Two-sided bounds on the lowest S level of a bulk D⁻ centre with masses 1.05 : 1

Particles 1 and 2 are electrons from different bands, with masses 1.05 and 1, and 3 is a fixed donor. They move in a continuous medium with parabolic bands and 1/r potentials. With ħ = e²/ε = 1,
H = p₁²/2.1 + p₂²/2 − 1/r₁ − 1/r₂ + 1/r₁₂,
where r₁ and r₂ are measured from particle 3.
The S sector has L = 0 and even parity. Its continuum starts at E∞ = −0.525, the 1s energy of the neutral donor (1, 3). Enclose its lowest level E₁, relative to the binding energy B₁ = E∞ − E₁.

Bounds and the final range are rounded outwards (lower ends down, upper ends up). Gaps, shortfalls and percentages in the text come from the printed numbers, unless stated otherwise.

Dropping the repulsion. Removing the positive term 1/r₁₂ lowers every level and leaves the hydrogenic energies −0.525/n₁² − 0.5/n₂², of which those with both particles above 1s lie in the continuum. So E₁ ≥ −1.02500 (1s1s), E₂ ≥ −0.65000 (1s2s) and E₃ ≥ −0.63125 (2s1s). Particle 1's orbital is named first. The radial functions begin 1s ∝ exp(−1.05r₁), 2s ∝ (1 − 0.525r₁) exp(−0.525r₁), 1s ∝ exp(−r₂) and 2s ∝ (1 − 0.5r₂) exp(−0.5r₂).

Bazley's projection. Part of the repulsion can be put back: summed over the lowest j of these states, Cauchy–Schwarz gives 1/r₁₂ ≥ Σ |m⟩(D⁻¹)ₘₙ⟨n| with Dₘₙ = ⟨m|r₁₂|n⟩. For 1s1s, 1s2s and 2s1s,
D ≈ [2.14, −0.457, −0.423; −0.457, 6.20, −0.0444; −0.423, −0.0444, 5.94],
D⁻¹ ≈ [0.482, 0.0358, 0.0346; 0.0358, 0.164, 0.00377; 0.0346, 0.00377, 0.171],
whose diagonal keeps 75%, 78% and 78% of their mean repulsions 0.640, 0.211 and 0.219. Adding such a matrix, unrounded, to the j energies and diagonalizing gives the bounds below, for some of the j tried. States left out keep their energies, and are named in brackets where they set a bound.
j | up to | E₁ ≥ | E₂ ≥
1 | 1s1s | −0.65000 (1s2s) | −0.63125 (2s1s)
2 | 1s2s | −0.63125 (2s1s) | −0.58056 (1s3s)
3 | 2s1s | −0.58056 (1s3s) | −0.56807
6 | 1s4s | −0.56805 | −0.54500 (1s5s)
7 | 1s5s | −0.56805 | −0.53889 (1s6s)
10 | 1s8s | −0.56804 | −0.53282 (4s1s)
13 | 1s10s | −0.56802 | −0.52914 (1s11s)
14 | 1s11s | −0.56802 | −0.52848 (1s12s)

Temple and Lehmann. Take the bound on E₂, rounded down, as ρ = −0.5285. No level lies between E₁ and ρ, so (H − E₁)(H + 0.5285) ≥ 0. Any ψ with ⟨H⟩ < −0.5285 and variance σ² then gives E₁ ≥ ⟨H⟩ − σ²/(−0.5285 − ⟨H⟩). Temple's bound uses the lowest Rayleigh–Ritz function, and Lehmann's the function that maximizes the right-hand side, among
ψ = P(Ω) exp(−1.05r₁ − 0.68r₂) + P(Ω − 1) exp(−0.71r₁ − r₂) + P(Ω − 1) exp(−1.8r₁ − 1.8r₂),
where each P(n) is any polynomial of degree n in r₁, r₂, r₁₂ (absent for n < 0). For φ = exp(−1.05r₁ − 0.68r₂), with θᵢ the angle at particle i,
Hφ/φ ≈ −0.7562 − 0.32/r₂ + 1/r₁₂,
[H, r₁₂]φ/φ ≈ −1.95/r₁₂ + cos θ₁ + 0.68 cos θ₂,
so a factor 1 + 0.512r₁₂ cancels φ's pole at r₁₂ = 0. The table gives the Ritz upper bound, that function's variance, the two lower bounds, and the gap from Lehmann to Ritz.
Ω | terms | Ritz | σ² | Temple | Lehmann | gap/B₁ | seconds
0 | 1 | −0.462 | 0.170 | – | – | – | 0.01
1 | 6 | −0.537 | 0.00834 | −1.52 | −1.23 | 40 | 0.01
2 | 18 | −0.5415 | 0.00153 | −0.66 | −0.568 | 1.5 | 0.01
3 | 40 | −0.5422 | 2.77e-4 | −0.563 | −0.5448 | 0.15 | 0.04
4 | 75 | −0.54231 | 7.13e-5 | −0.5475 | −0.54263 | 0.018 | 0.1
5 | 126 | −0.542340 | 1.96e-5 | −0.5438 | −0.542398 | 0.0033 | 0.4
6 | 196 | −0.542345 | 5.26e-6 | −0.54273 | −0.542362 | 9.8e-4 | 1
7 | 288 | −0.5423465 | 1.42e-6 | −0.54245 | −0.5423519 | 3.1e-4 | 5
Up to Ω = 0 the Ritz value exceeds −0.5285, so no lower bound is given. Interval arithmetic certifies −0.5423519 ≤ E₁ ≤ −0.5423465, and the upper bound gives the scale B₁ ≈ 0.01735.

Where the slack in E₁ is. By quadrature, each range of the larger distance holds these shares of the Ritz function's probability and variance:
max(r₁, r₂) | probability at Ω = 5 | σ² at Ω = 1 | σ² at Ω = 5
below 0.5 | < 0.1% | 11.4% | 42.1%
0.5 to 1 | 1.4% | 14.7% | 19.2%
1 to 5 | 72.2% | 63.4% | 23.4%
5 to 10 | 23.1% | 10.2% | 7.7%
above 10 | 3.3% | 0.3% | 7.6%

Lehmann's bound on E₁ at Ω = 5, with other proved values of ρ, each rounded down, and its shortfall from the upper bound −0.5423465:
level that ρ bounds, and how | ρ | E₁ ≥ | shortfall/B₁
E₂, Bazley, j = 7 | −0.53889 | −0.542599 | 0.015
E₂, as above | −0.5285 | −0.542398 | 0.0030

Uncertified moments of three trial functions for E₁, where a cusp is the mean logarithmic slope of ψ at contact:
function | Ritz, Ω = 1 | Lehmann, Ω = 1 | Ritz, Ω = 7
⟨r₁⟩ | 1.913 | 1.853 | 2.190
⟨r₂⟩ | 2.791 | 2.791 | 3.326
⟨r₁₂⟩ | 3.772 | 3.725 | 4.523
⟨1/r₁₂⟩ | 0.3461 | 0.3495 | 0.3098
cusp in r₁ (Kato's value: −1.05) | −1.108 | −1.090 | −1.050
cusp in r₂ (Kato's value: −1) | −1.057 | −0.9994 | −1.000
cusp in r₁₂ (Kato's value: 0.5122) | 0.371 | 0.412 | 0.511

Bazley's slack. At j = 14, with an eigenvector of about 0.885 1s1s − 0.374 1s2s − 0.27 2s1s − 0.039 3s1s + …, the bound E₁ ≥ −0.56802 falls short of the best upper bound by 1.5 B₁. By the unrounded bounds, adding the single state 2s2s recovers 0.028% of the shortfall, 2p2p 5.8%, 2s3s 0.0080%, 2p3p 0.42%, 3s2s 0.0074% and 3p2p 0.53%. These gains needn't add, and these states together recover 8.1%.

What follows. Far out, electron 2 feels no net Coulomb force, yet Ω = 1 already proves binding, and B₁ is 3.30% of |E∞|. These bounds don't exclude a second S level, which would be bound by at most 0.00348. The last 3 columns show how far each lower bound falls short of the best upper one, divided by that level's scale.
k | Bₖ | no repulsion | Bazley | Lehmann
1 | 0.0173465 to 0.0173519 | 28 | 1.5 | 3.1e-4